Heat-bath dynamics of the paths of a 3-state Markov chain

A doubly infinite sequence of the letters a, b, c is a stationary Markov chain, whose transition matrix is [[3,1,1], [3,0,2], [2,0,3]]/5. At rate 1 each site is redrawn given all the others. Bound the generator's gap Δ in equilibrium.

All bounds are rounded outwards (lower ones down, upper ones up). The percentage width comes from the printed bounds, as does the percentage after “at least”, which is rounded down.

Minus the generator is H = Σhᵢ, with projectors hᵢ = 1 − (conditional average over site i). In each context, with a dot for that site, the odds of a:b:c are
9:3:2 in a·a
3:2:3 in a·c
9:0:4 in b·a
1:0:2 in b·c
1:0:1 in c·a
2:0:9 in c·c
Elsewhere its value is forced.
The moves connect all fillings of 2 or more sites, so only constants are invariant.

Path coupling gives Δ ≥ κ if a one-site difference between two copies always heals faster, by κ, than it spreads. The same update rule extends to forbidden configurations, so the copies may pass through those. The difference heals at rate 1, and spreads at the total variation by which it shifts a neighbour's law. When the site beyond is a, b, c, that is:
difference | left | right | worst total
a/b | 5/14, 4/13, 1/2 | 3/14, 0, 7/24 | 19/24
a/c | 15/56, 14/39, 7/22 | 5/14, 0, 39/88 | 2753/3432
b/c | 5/8, 2/3, 9/11 | 5/26, 0, 5/33 | 289/286
So κ = 1 − 289/286 = −3/286, which fails.

On 2 free sites (in parentheses) between fixed ones, the slowest blocks of H are
b(aa,ab,ac,ca,cc)c: [[3201,−858,−1287,−1056,0], [−1287,2574,−1287,0,0], [−1287,−858,4433,0,−2288], [−2376,0,0,5184,−2808], [0,0,−1144,−624,1768]]/3432, characteristic polynomial x(x − 1)(x − 2)(572x² − 1144x + 437), eigenvalues 0, 0.514, 1, 1.49, 2
c(aa,ab,ac,ca,cc)a: [[132,−33,−22,−77,0], [−99,121,−22,0,0], [−99,−33,258,0,−126], [−77,0,0,154,−77], [0,0,−28,−77,105]]/154, characteristic polynomial x(x − 1)(x − 2)(77x² − 154x + 60), eigenvalues 0, (77 − √1309)/77, 1, (77 + √1309)/77, 2
c(aa,ab,ac,ca,cc)c: [[99,−22,−33,−44,0], [−33,66,−33,0,0], [−33,−22,127,0,−72], [−44,0,0,116,−72], [0,0,−16,−16,32]]/88, characteristic polynomial x(x − 1)(x − 2)(1936x² − 3872x + 1421), eigenvalues 0, (44 − √515)/44, 1, (44 + √515)/44, 2

A short certificate, checked exactly, is M = {h₁,h₂} + ΣᵢΣ_P aᵢ(P) Pᵢ ≥ 0, where h = ΣP, with one projector P for each context:
context | a₁, a₂ | 1 − Σa
a·a | 0.45, 0.44 | 0.11
a·c | 0.35, 0.54 | 0.11
b·a | 0.75, 0.14 | 0.11
b·c | 0.4, 0.49 | 0.11
c·a | 0.59, 0.3 | 0.11
c·c | 0.55, 0.34 | 0.11
The anticommutators have total weight 1 at distance 1, as in H², and farther terms commute and have products ≥ 0. So the translates of M add up to at most H² − 0.11H, and Δ ≥ 0.11.

The transfer matrix on a, b, c is [[3,1,1], [3,0,2], [2,0,3]]/5. From (x − 1)(25x² − 5x − 1) = 0 its top eigenvalue is 1, with left vector (10, 2, 7) and right (1, 1, 1). So P(aa) = 6/19, P(ab) = 2/19, P(ac) = 2/19, P(ba) = 6/95, P(bc) = 4/95, P(ca) = 14/95, P(cc) = 21/95.

Upper bounds. A test function Σₓe^(ikx)uₓ gives Δ ≤ f/S, its Dirichlet form over its variance, per site. Below, [w] is 1 where the string w occurs and 0 elsewhere. For u = [c] at k = 0, f sums probability × rate × |change|² over one direction of each move that contributes: a(c→a)a 4/95 × 9/14 × 1; a(c→a)c 6/95 × 3/8 × 1; a(c→b)a 4/95 × 3/14 × 1; a(c→b)c 6/95 × 1/4 × 1; b(c→a)a 8/475 × 9/13 × 1; b(c→a)c 12/475 × 1/3 × 1; c(c→a)a 42/475 × 1/2 × 1; c(c→a)c 63/475 × 2/11 × 1. S is the Fourier sum of the covariances at all distances, and both come from unrounded values. The best few distinct bounds from each length of string, with k the best multiple of π/2 or π/3 for each u:
u | mean | covariance at distance 0, 1, … | k | S | f | Δ ≤
[a] | 10/19 | 90/361, 14/361, 32/1805 | 0 | 2590/6859 | 0.1955 | 0.518
[c] | 7/19 | 84/361, 154/1805, 238/9025 | 0 | 3304/6859 | 0.164 | 0.341
[a] − [c] | 3/19 | 314/361, 468/1805, 782/9025 | 0 | 1.64 | 1733/2717 | 0.389
[b] − [c] | −5/19 | 146/361, 198/1805, 344/9025 | 0 | 5046/6859 | 0.295 | 0.401
[ab] | 2/19 | 34/361, −4/361, 14/9025 | π | 66/551 | 54/665 | 261/385
[cc] | 21/95 | 1554/9025, 756/9025, 0.0307 | 0 | 0.4294 | 0.1886 | 0.440
[aba] | 6/95 | 534/9025, −36/9025, 162/45125 | π | 0.073612 | 0.069705 | 0.947
[ccc] | 63/475 | 0.115, 0.0620, 0.0302 | 0 | 0.3316 | 0.1836 | 0.554
Optimizing u on 2, 3, 4, 5, 6 sites (4, 10, 24, 58, 140 parameters, 0.1 s) gives Δ ≤ 0.3378, 0.33252, 0.33227, 0.33223, 0.33223 at k = 0.

Lower bounds. Let εₘ be the least nonzero level of m consecutive terms with the worst fixed boundary. Terms more than 1 apart commute, so their products are ≥ 0, and ‖h‖ ≤ 1. Squaring the block and adding its translates, as Knabe did, then gives Δ ≥ (mεₘ − 1)/(m − 1). Gosset and Mozgunov's weights j(m + 1 − j) on the terms give (28/27)(ε₆ − 3/28) at m = 6. More flexibly, a semidefinite program makes Σᵢⱼhᵢhⱼ/(m − |i − j|) − γΣhᵢ/m + Y⊗1 − 1⊗Y ≥ 0 on the block, where Y acts on the excited states of m − 1 terms, within each class of strings that they connect. Over all translates Y cancels and only distant products are missing, so H² ≥ γH and Δ ≥ γ.
m | largest matrix | εₘ ≥ | that boundary | Knabe | Gosset–Mozgunov | unknowns in Y | γ | seconds
2 | 7 | 0.4842 | c…c | none | none | 10 | 0.264 | 0.05
3 | 17 | 0.4153 | c…c | 0.122 | 0.160 | 87 | 0.3268 | 0.07
4 | 41 | 0.3837 | c…c | 0.178 | 0.218 | 577 | 0.3311 | 0.3
5 | 99 | 0.3675 | c…c | 0.209 | 0.245 | 3532 | 0.33192 | 11
6 | 239 | 0.3582 | c…c | 0.229 | 0.260 | – | not run | 0.2

What mattered at m = 4. Each version of that inequality is limited by a worst block state (uncertified), whose products at distance 0, 1, … add up to about the best γ, in units of its energy. With Y = 0 it has 15, 35, 35, 15% of its energy on successive terms, whereas Y forces equal shares.
version | % of its energy in the leading contexts | products by distance | γ
Y = 0 | a·c: 32, c·c: 32, c·a: 25, a·a: 8, the rest: 3 | 1.000, −0.831, 0.017, 0.0002 | 0.185
no products beyond distance 1 | a·c: 32, c·c: 30, c·a: 22, a·a: 12, the rest: 4 | 1.000, −0.722 | 0.277
full | a·c: 27, c·a: 25, c·c: 20, a·a: 18, the rest: 10 | 1.000, −0.687, 0.017, 0.001 | 0.3311

So 0.33192 ≤ Δ ≤ 0.33223, a width of 0.093% of the upper bound. The level ε₆ exceeds Δ by at least 7.8%.